Moment hierarchy for the spin-1 Heisenberg model on the bilayer honeycomb lattice, J = (1, −0.4)

Spins 1 sit on the infinite bilayer honeycomb lattice. Its 2D cell has four sites (A1 to A4), and A2(−1,0) is A2 shifted by (−1,0) cells. Each cell's eight bonds form two symmetry classes:
class 1, J₁ = 1: A1–A2, A1–A2(−1,0), A1–A2(0,−1), A3–A4, A3–A4(1,0), A3–A4(0,1) (in a layer, making separate nets)
class 2, J₂ = −0.4: A1–A4, A2–A3 (rungs, making dimers)
H = Σ J Sᵢ·Sⱼ counts each bond once, with ħ = 1. Bound the ground-state energy per site, e.

Bounds and proved ranges are rounded outwards (lower ends down, upper ends up), and a tiny safety margin can shift even round values. Gaps and percentages come from the printed numbers.

Let c₁, c₂ be the means of ⟨S·S⟩ over each class. Then e = 1.5 c₁ − 0.2 c₂. Adding angular momenta shows −c₂ ≥ −1 on a bond and 3c₁ ≥ −4 on a three-arm star (A1, A2, A2(−1,0), A2(0,−1)). Multiplying by 0.2 and 0.5 and summing gives e ≥ −2.2000.

Any state bounds e from above. These repeat a unit along the given cell vectors, perhaps with commuting or disjoint gates on top, so that interval arithmetic can evaluate them on the infinite lattice.
optimized unit | repeated by | e ≤
four unentangled spins | (1,0) (0,1) | −1.7 + 10⁻⁶
four spins with 8 commuting gates exp(−iθSᶻSᶻ), one a bond, in local axes | (1,0) (0,1) | −1.9387
two 10-site clusters | (2,−3) (1,1) | −1.8950
two 10-site clusters joined by four 3-site and four 2-site gates | (2,−3) (1,1) | −1.9685

The matrix ⟨P†Q⟩ over any list of operators is positive semidefinite in every state. A ground state averaged over symmetries keeps its energy, so entries can be equated under translations and 24 point operations, and many vanish or coincide by spin symmetries and time reversal. Optimizing over the remaining entries, or moments, is a semidefinite program, whose dual certificate is verified in interval arithmetic. The list is centred on A1, with 1 included, and reach is the sum of an operator's sites' distances from the centre, in bonds. For example, with A1, A2, A4 as sites 0 to 2, the matrix's real part, summed over components, includes
P \ Q | S₀ | S₁ | S₂ | iS₀×S₁ | iS₀×S₂
S₀ | 2 | c₁ | c₂ | −c₁ | −c₂
S₁ | c₁ | 2 | ⟨S₁·S₂⟩ | c₁ | 0
S₂ | c₂ | ⟨S₁·S₂⟩ | 2 | 0 | c₂
iS₀×S₁ | −c₁ | c₁ | 0 | 4 − c₁ − ⟨(S₀·S₁)²⟩ | 2⟨S₁·S₂⟩ − Re⟨(S₀·S₁)(S₀·S₂)⟩
iS₀×S₂ | −c₂ | 0 | c₂ | 2⟨S₁·S₂⟩ − Re⟨(S₀·S₁)(S₀·S₂)⟩ | 4 − c₂ − ⟨(S₀·S₂)²⟩

rung | operators added (how many) | moments | e ≥ | relative gap to −1.9685 | uncertified c₁, c₂ | seconds
1 | Sᵢ to reach 1 (5) | 4 | −3.4001 | 73% | −2.00, 2.00 | <0.1
2 | Sᵢ to reach 6 (110) | 69 | −3.4001 | 73% | −2.00, 2.00 | 0.1
3 | Sᵢ·Sⱼ on bonds to reach 9 (124) | 195 | −3.4001 | 73% | −2.00, 2.00 | 0.3
4 | Sᵢ×Sⱼ on bonds to reach 7 (76) | 342 | −2.0586 | 4.6% | −1.25, 0.88 | 0.9
5 | rank-2 SᵢSⱼ on bonds to reach 9 (124) | 436 | −2.0586 | 4.6% | −1.25, 0.88 | 1
6 | products of spins two steps apart to reach 2 (45) | 834 | −2.0208 | 2.7% | −1.24, 0.84 | 2
7 | three-spin products to reach 4 (84) | 1375 | −2.0083 | 2.0% | −1.23, 0.83 | 4
8 | Sᵢ to reach 8 (194); Sᵢ·Sⱼ on bonds to reach 15 (340); Sᵢ×Sⱼ on bonds to reach 11 (184); rank-2 SᵢSⱼ on bonds to reach 15 (340); products of spins two steps apart to reach 4 (162) | 3365 | −2.0033 | 1.8% | −1.22, 0.83 | 70
Rank 2 is the symmetric traceless part of the tensor product, and pairs two steps apart get all three products. Three-spin products live on connected triples, as Sᵢ(Sⱼ·Sₖ) and Sᵢ·(Sⱼ×Sₖ). The levels of a bond require −c₂ ≥ −1, but rungs 1, 2 and 3 have −2.00, −2.00 and −2.00. Rung 4 has −0.88.

Starting from rung 7's −2.0083, each group of operators is either dropped or extended by one shell, and the extensions' gains were used to choose rung 8:
operators | e ≥ if dropped | next reach (how many) | moments | e ≥ if extended
Sᵢ | −2.0483 | 7 (149) | 1536 | −2.0072
Sᵢ·Sⱼ on bonds | −2.0146 | 11 (184) | 1485 | −2.0083
Sᵢ×Sⱼ on bonds | −2.0531 | 9 (124) | 1375 | −2.0069
rank-2 SᵢSⱼ on bonds | −2.0083 | 11 (184) | 1703 | −2.0083
products of spins two steps apart | −2.0203 | 4 (162) | 1766 | −2.0064
three-spin products | −2.0208 | 5 (132) | 1779 | −2.0076
Dropping Sᵢ×Sⱼ on bonds costs most, 0.0448 or 113% of that rung's gap. Of the extensions that were run, that of products of spins two steps apart gains most, 0.0019 or 4.8% of that rung's gap.

Rung 8 raises the −2.2000 worked out above to −2.0033, with a separate certificate that isn't printed. So −2.0033 ≤ e ≤ −1.9685, which is 0.2685 to 0.3033 below the unentangled state's −1.7. Quantum Monte Carlo on 896 sites at temperature 1/20 gives an uncertified −1.9829 ± 0.0005, 59% of the way from the lower bound to the upper. Minimizing and maximizing a mean under rung 7 and e ≤ −1.9685 bounds it too.
symmetry-averaged mean | rung 8, uncertified | best trial state | proved range
c₁ | −1.225 | −1.206 | −1.243 to −1.183
c₂ | 0.831 | 0.799 | 0.527 to 0.969
S·S on A1–A3 (2 steps) | −0.844 | not run | −1.026 to −0.520
S·S on A1–A1(1,0) (2 steps) | 0.867 | not run | 0.719 to 0.961
S·S on A1–A2(1,−1) (3 steps) | −0.844 | not run | −1.042 to −0.591
S·S on A1–A4(1,0) (3 steps) | 0.802 | not run | 0.480 to 0.947
S·S on A1–A3(1,−1) (4 steps) | −0.795 | not run | not run

At other values of the spin S, rung 7 and a state with commuting gates, its repeating unit and angles chosen afresh for each row, give these bounds, beside the rung's uncertified means, all divided by S²:
S | e/S² ≥ | e/S² ≤ | relative gap | c₁ | c₂ | S·S on A1–A3
1/2 | −2.3747 | −2.2149 | 7.2% | −1.50 | 0.66 | −0.68
3/2 | −1.8974 | −1.8551 | 2.3% | −1.15 | 0.89 | −0.90
2 | −1.8450 | −1.8148 | 1.7% | −1.11 | 0.92 | −0.93
5/2 | −1.8146 | −1.7911 | 1.3% | −1.08 | 0.94 | −0.94
3 | −1.7947 | −1.7755 | 1.1% | −1.07 | 0.95 | −0.95